The third electron miniband of a nonpolar ZnO/MgZnO superlattice with six layers in 11.2 nm

At zero in-plane momentum, an electron's envelope u(z) has H = −(d/dz) p (d/dz) + V, with p = (38.1/m) meV nm² for a relative mass m. These model layers repeat without end:

layer | material | d (nm) | V (meV) | m
1 | Mg0.3Zn0.7O | 0.5 | 420 | 0.3
2 | ZnO | 4 | 0 | 0.24
3 | Mg0.1Zn0.9O | 1 | 140 | 0.26
4 | Mg0.3Zn0.7O | 1.2 | 420 | 0.3
5 | ZnO | 4 | 0 | 0.24
6 | Mg0.1Zn0.9O | 0.5 | 140 | 0.26

Enclose miniband 3 for all Bloch vectors, in meV.

All bounds are rounded outwards (lower ones down, upper ones up). Widths, gaps and percentages come from the printed bounds.

A free (Neumann) cut lets u jump, so it can only lower the levels. A hard (Dirichlet) one forces u = 0, and can only raise them. Neither leaves any dependence on the Bloch vector. Cutting all six interfaces leaves boxes with levels V + p(jπ/d)², from j = 0 if free and j = 1 if hard. Here p ≈ 127, 158.75, 146.54, 127, 158.75, 146.54 and pπ²/d² ≈ 5014, 97.9, 1446, 870, 97.9, 5785. Rounded outwards, the free levels start 0, 0, 97, 97 and the hard ones 98, 98, 392, 392.

Cutting through the middles of layers 1 and 4 leaves two wells.

between layers | lowest free levels ≥ | lowest hard levels ≤
1 and 4 | 36.4, 151.7, 325.3 | 55.4, 214.6, 454.7
4 and 1 | 41.3, 163.0 | 56.7, 226.8

Sorted, these put miniband 3 in [151.7, 214.6] and miniband 4 above 163.0, which doesn't separate them.

Each level is certified by a count. A layer's solution with end values u and w gives ⟨H − E⟩ = a(u² + w²) − 2buw, where q = √(|E − V|/p), a = pq cot qd and b = pq/sin qd (hyperbolic if E < V). Adding these forms gives an exact Schur complement, a cyclic matrix in which neighbouring interfaces couple by −b (the last by +b if u is antiperiodic). So the levels below E number Σ ⌊qd/π⌋, over layers with E > V, plus that matrix's negative pivots (Wittrick–Williams).

By Floquet theory the bottom of miniband 3 is the third periodic level. At E = 157.6, with p and q unrounded in the later columns:

layer | E − V | q | qd | a | b
1 | −262.4 | 1.4374 | 0.719 | 296.298 | 233.383
2 | 157.6 | 0.9964 | 3.985 | 140.673 | −211.679
3 | 17.6 | 0.3466 | 0.347 | 140.624 | 149.513
4 | −262.4 | 1.4374 | 1.725 | 194.524 | 67.192
5 | 157.6 | 0.9964 | 3.985 | 140.673 | −211.679
6 | 17.6 | 0.3466 | 0.173 | 290.138 | 294.549

From the interface before layer 1, the diagonal is 586.436, 436.971, 281.297, 335.148, 335.197, 430.811 and the corner entry −294.549. These rounded entries have pivots 586, 344, 151, 187, 311, 0.29, of the same signs as the exact ones, so the count is 2 + 0 = 2 and the bottom is above 157.6.

The top of miniband 3 is the third antiperiodic level. At E = 169.6:

layer | E − V | q | qd | a | b
1 | −250.4 | 1.4042 | 0.702 | 294.42 | 234.27
2 | 169.6 | 1.0336 | 4.134 | 107.02 | −195.90
3 | 29.6 | 0.4494 | 0.449 | 136.54 | 151.59
4 | −250.4 | 1.4042 | 1.685 | 191.03 | 68.50
5 | 169.6 | 1.0336 | 4.134 | 107.02 | −195.90
6 | 29.6 | 0.4494 | 0.225 | 288.13 | 295.56

From the interface before layer 1, the diagonal is 582.55, 401.44, 243.56, 327.57, 298.05, 395.15 and the corner entry 295.56. These rounded entries have pivots 583, 307, 119, 134, 263, −0.67, of the same signs as the exact ones, so the count is 2 + 1 = 3 and the top is below 169.6.

Bisecting on the same count gives the levels for each choice of cut:

cut at | bottom ≥ | top ≤ | excess over the last row's width | time
every interface | 97 | 392 | 2381% | –
every barrier | 151.7 | 214.6 | 429% | 0.4 s
middle of layer 1 only | 153.7 | 200.0 | 289% | 92 ms on average
middle of layer 2 only | 60 | 170 | 825% | –
middle of layer 3 only | 145.4 | 180.6 | 196% | –
middle of layer 4 only | 157.44 | 169.58 | 2.1% | –
middle of layer 5 only | 55 | 201 | 1128% | –
middle of layer 6 only | 153.5 | 187.0 | 182% | –
no cut | 157.63 | 169.52 | – | 56 ms

The free cut in layer 1 loses about 3.9 at the bottom. Adding γu² just after it and subtracting γu² just before it changes nothing in the uncut crystal, but makes the bound 156.42 at γ = 16, 157.63 at γ = 33 and 152.29 at γ = 65 meV nm. These γ are chosen from the uncut crystal's edge state, as about half, once and twice its p(du/dz)/u ≈ 32.7 there.

With no cut, the bottom is also at most 157.64 and the top at least 169.51, so the width lies in [11.87, 11.89]. Miniband 2 ends in [55.50, 55.51], so the gap below lies in [102.12, 102.14]. Miniband 4 starts in [200.60, 200.61], so the gap above lies in [31.08, 31.10].